Squares of differential operators for a quartic dispersion

(a) On the line, with p = −i d/dx, let H = p⁴ + 2p² + (1/2)x⁴ + x². Enclose E₀, the infimum of ⟨H⟩.
(b) As in (a), with H = p⁴ + 2p² + 3x⁴ + x².
(c) As in (a), with H = p⁴ + 2p² + 6x⁴ + x².

Bounds are rounded outwards (lower ones down, upper ones up). Gaps and percentages come from the rounded numbers as printed.

(a) H is real, so take ψ real. Products are reduced by parts: ∫fψψ′ = −½∫f′ψ², ∫fψ′ψ″ = −½∫f′ψ′² and ∫fψψ″ = ∫(½f″ψ² − fψ′²).

The squares
  ‖ψ″ + (2/5)ψ‖² = ⟨p⁴ − (4/5)p² + 4/25⟩
  (1/2)‖x²ψ − (4/5)ψ‖² = ⟨(1/2)x⁴ − (4/5)x² + 8/25⟩
  (14/5)‖ψ′ + (11/14)xψ‖² = ⟨(14/5)p² + (121/70)x² − 11/5⟩
  (1/14)‖xψ‖² = ⟨(1/14)x²⟩
add up to ⟨H − 43/25⟩, so E₀ ≥ 43/25 = 1.72.

Mixing xψ′ into the squares does better:
  ‖ψ″ + (7/10)x²ψ + (7/6)xψ′ + (17/30)ψ‖² = ⟨p⁴ − (7/180)px²p − (23/10)p² + (49/100)x⁴ − (497/300)x² + 53/50⟩
  (1/100)‖x²ψ + (5/3)xψ′ + (1/3)ψ‖² = ⟨(1/36)px²p + (1/100)x⁴ − (13/300)x² − 1/225⟩
  (1/90)‖xψ′‖² = ⟨(1/90)px²p⟩
  (43/10)‖ψ′ + (34/43)xψ‖² = ⟨(43/10)p² + (578/215)x² − 17/5⟩
  (1/86)‖xψ‖² = ⟨(1/86)x²⟩
These add up to ⟨H − 211/90⟩, so E₀ ≥ 211/90 > 2.344.

The state e^(−3x²/8) has ⟨p⁴⟩ = 27/64, ⟨p²⟩ = 3/8, ⟨x⁴⟩ = 4/3 and ⟨x²⟩ = 2/3, so E₀ ≤ 27/64 + 3/4 + 2/3 + 2/3 = 481/192 < 2.506.

The state (1 + x²/8)e^(−x²/2) has ⟨p⁴⟩ = 179/388, ⟨p²⟩ = 77/194, ⟨x⁴⟩ = 451/388 and ⟨x²⟩ = 367/582, so E₀ ≤ 179/388 + 77/97 + 451/776 + 367/582 = 5743/2328 < 2.467.

So 2.344 ≤ E₀ ≤ 2.467, a gap of 5.1% of the height above the least value of H's Weyl symbol (2.43). Numerically (uncertified) E₀ ≈ 2.4335. On the same scale the lower bounds 1.720 and 2.344 miss it by 29% and 3.7%, and the upper bounds 2.506 and 2.467 by 3.0% and 1.4%.

(b) The squares
  ‖ψ″ + (1/2)ψ‖² = ⟨p⁴ − p² + 1/4⟩
  3‖x²ψ − (1/3)ψ‖² = ⟨3x⁴ − 2x² + 1/3⟩
  3‖ψ′ + xψ‖² = ⟨3p² + 3x² − 3⟩
add up to ⟨H − 29/12⟩, so E₀ ≥ 29/12 > 2.41.

Mixing xψ′ into the squares does better:
  ‖ψ″ + (43/25)x²ψ + (46/25)xψ′ + (21/25)ψ‖² = ⟨p⁴ − (34/625)px²p − (88/25)p² + (1849/625)x⁴ − (4128/625)x² + 13/5⟩
  (26/625)‖x²ψ + (11/13)xψ′ − (14/13)ψ‖² = ⟨(242/8125)px²p + (26/625)x⁴ − (122/625)x² + 28/325⟩
  (8/325)‖xψ′ + (1/2)ψ‖² = ⟨(8/325)px²p − 2/325⟩
  (138/25)‖ψ′ + (82/69)xψ‖² = ⟨(138/25)p² + (13448/1725)x² − 164/25⟩
  (7/1725)‖xψ‖² = ⟨(7/1725)x²⟩
These add up to ⟨H − 97/25⟩, so E₀ ≥ 97/25 = 3.88.

The state e^(−2x²/3) has ⟨p⁴⟩ = 4/3, ⟨p²⟩ = 2/3, ⟨x⁴⟩ = 27/64 and ⟨x²⟩ = 3/8, so E₀ ≤ 4/3 + 4/3 + 81/64 + 3/8 = 827/192 < 4.31.

The state (1 + x²/2)e^(−x²) has ⟨p⁴⟩ = 105/83, ⟨p²⟩ = 55/83, ⟨x⁴⟩ = 537/1328 and ⟨x²⟩ = 127/332, so E₀ ≤ 105/83 + 110/83 + 1611/1328 + 127/332 = 5559/1328 < 4.19.

So 3.88 ≤ E₀ ≤ 4.19, a gap of 7.6% of the height above the least value of H's Weyl symbol (4.10). Numerically (uncertified) E₀ ≈ 4.097. On the same scale the lower bounds 2.41 and 3.88 miss it by 41% and 5.3%, and the upper bounds 4.31 and 4.19 by 5.2% and 2.3%.

(c) The squares
  ‖ψ″ + (2/3)ψ‖² = ⟨p⁴ − (4/3)p² + 4/9⟩
  6‖x²ψ − (7/18)ψ‖² = ⟨6x⁴ − (14/3)x² + 49/54⟩
  (10/3)‖ψ′ + (13/10)xψ‖² = ⟨(10/3)p² + (169/30)x² − 13/3⟩
  (1/30)‖xψ‖² = ⟨(1/30)x²⟩
add up to ⟨H − 161/54⟩, so E₀ ≥ 161/54 > 2.98.

Mixing xψ′ into the squares does better:
  ‖ψ″ + (39/16)x²ψ + (35/16)xψ′ + ψ‖² = ⟨p⁴ − (23/256)px²p − (67/16)p² + (1521/256)x⁴ − (2847/256)x² + 59/16⟩
  (15/256)‖x²ψ + (11/15)xψ′ − (16/15)ψ‖² = ⟨(121/3840)px²p + (15/256)x⁴ − (65/256)x² + 9/80⟩
  (7/120)‖xψ′ + (11/14)ψ‖² = ⟨(7/120)px²p − 11/1120⟩
  (99/16)‖ψ′ + (140/99)xψ‖² = ⟨(99/16)p² + (1225/99)x² − 35/4⟩
  (1/792)‖xψ‖² = ⟨(1/792)x²⟩
These add up to ⟨H − 1111/224⟩, so E₀ ≥ 1111/224 > 4.95.

The state e^(−3x²/4) has ⟨p⁴⟩ = 27/16, ⟨p²⟩ = 3/4, ⟨x⁴⟩ = 1/3 and ⟨x²⟩ = 1/3, so E₀ ≤ 27/16 + 3/2 + 2 + 1/3 = 265/48 < 5.53.

The state (1 + x²/2)e^(−x²) has ⟨p⁴⟩ = 105/83, ⟨p²⟩ = 55/83, ⟨x⁴⟩ = 537/1328 and ⟨x²⟩ = 127/332, so E₀ ≤ 105/83 + 110/83 + 1611/664 + 127/332 = 3585/664 < 5.40.

So 4.95 ≤ E₀ ≤ 5.40, a gap of 8.5% of the height above the least value of H's Weyl symbol (5.28). Numerically (uncertified) E₀ ≈ 5.278. On the same scale the lower bounds 2.98 and 4.95 miss it by 44% and 6.2%, and the upper bounds 5.53 and 5.40 by 4.8% and 2.3%.